Hydrogen in a hard sphere with a trigonal field

In atomic units and without spin, H = ½p² − 1/r + 20(x³ − 3xy²) in the continuum ball r < 1, with ψ = 0 at its wall. Enclose E, the lowest level with L_z ≡ 1 mod 3 and odd parity in z. Levels are counted within that sector.

Bounds are rounded outwards (lower ones and floors down, upper ones up). Gaps come from the printed numbers.

Split off U = 20(x³ − 3xy²), which is at least −20 in the ball. The rest separates, and local energies bound its first levels:
level | orbital (m) | at least | with U = −20
1 | 3d (1) | 14.96 | −5.04
2 | 4f (−2) | 22.89 | 2.89
3 | 5g (1) | 32.03 | 12.03
4 | 4d (1) | 39.31 | 19.31
5 | 6h (−2) | 42.37 | 22.37
6 | 6h (4) | 42.37 | 22.37
7 | 5f (−2) | 52.39 | 32.39

Try f = r²(1 − r)Y(2, 1), where Y(ℓ, m) are normalized spherical harmonics with Condon–Shortley signs.
  (x³ − 3xy²)Y(2, 1) = r³[−(2√7/21)Y(3, −2) − (4√231/231)Y(5, 4) + (2√77/231)Y(5, −2)], and ⟨r³⟩ = 21/55.
With ⟨½p²⟩ = 18 and ⟨1/r⟩ = 3/2, E ≤ 18 − 1.5 ≤ 16.50, and the variance is 143.6. Temple's bound E ≥ ⟨H⟩ − variance/(ρ − ⟨H⟩) needs a floor ρ under level 2 but above ⟨H⟩, and 2.89 is too low.

To raise it, replace U by sU − 20(1 − s), so that every level rises with s. A floor ρ for one level then stays valid at larger s. There, each negative root of (H − ρ)v = μ(H − ρ)²v in a basis gives a floor ρ + 1/μ for one of the levels below (Lehmann). With 225 polynomials, and each s chosen beforehand from their Ritz values:
s | floor used | new floors, from level 1 | seconds, given the matrices
0.45 | 32.39 for level 7 | 3.86, 11.87, 20.92, 28.16, 31.29, 31.53 | 0.01
0.55 | 31.29 for level 5 | 5.82, 13.86, 22.86, 30.09 | 0.01
0.9 | 30.09 for level 4 | 12.57, 20.81, 29.59 | 0.01
1 | 29.59 for level 3 | 14.48, 22.80 | 0.01
With ρ = 22.80 as the floor for level 2, the single function f gives E ≥ 16.500 − 143.6/6.3 ≥ −7. Four orthogonal functions, each normalized, do better:
function | row of H | row of H² | coefficient
r²(1 − r)Y(2, 1) | 16.5000, 6.8756, −2.0745, −2.2616 | 415.830, 812.991, −107.872, −172.448 | 50
r²(1 − r)(r − 7/10)Y(2, 1) | 6.8756, 46.3571, −1.2869, −1.8414 | 812.991, 3846.079, −145.634, −259.847 | −11
r³(1 − r)Y(3, −2) | −2.0745, −1.2869, 26.1250, 0 | −107.872, −145.634, 1080.778, 12.116 | 1
r⁵(1 − r)Y(5, 4) | −2.2616, −1.8414, 0, 51.2500 | −172.448, −259.847, 12.116, 4379.448 | 1
That mixture has ⟨H⟩ ≈ 39008.6367/2623 ≈ 14.8718, ⟨H²⟩ ≈ 597033.499/2623 ≈ 227.615 and variance 6.44, so 14.05 ≤ E ≤ 14.88.

Lehmann's lower bound is Temple's for the best mixture. Here it and Ritz's upper bound use polynomials in r, x, y and z that vanish at the wall, and Δ ≈ 8.32 is the distance to level 2.
degree | functions | Lehmann from 22.80 | Ritz | gap/Δ | seconds, given the matrices
3 | 1 | −7 | 17 | 2.9 | 0.003
4 | 3 | 13.98 | 14.73 | 0.090 | 0.003
5 | 6 | 14.04 | 14.64 | 0.072 | 0.002
6 | 11 | 14.25 | 14.53 | 0.034 | 0.003
7 | 18 | 14.471 | 14.486 | 0.0018 | 0.003
9 | 39 | 14.4790 | 14.4832 | 5.0e-4 | 0.004
11 | 72 | 14.482868 | 14.482911 | 5.2e-6 | 0.005
13 | 120 | 14.4829058 | 14.4829084 | 3.1e-7 | 0.009
The first floor, 2.89, is below E itself.

The best function has ⟨x³ − 3xy²⟩ ≈ −0.0488 (f has 0), and its largest weights are 0.9540 on Y(2, 1), 0.0402 on Y(3, −2), 0.0045 on Y(5, 4), 6.1e-4 on Y(4, 1) and 4.6e-4 on Y(5, −2) (uncertified).

Scaling the applied field:
factor | steps in s | level 2's floor before | after | lower | upper
0.1 | 1 | 20.89 | 22.89 | 14.9626 | 14.9627
0.3 | 1 | 16.89 | 22.88 | 14.9241 | 14.9242
0.7 | 2 | 8.89 | 22.85 | 14.7308 | 14.7309
1 | 4 | 2.89 | 22.80 | 14.4829 | 14.4830
1.3 | 4 | −3.11 | 22.73 | 14.1447 | 14.1448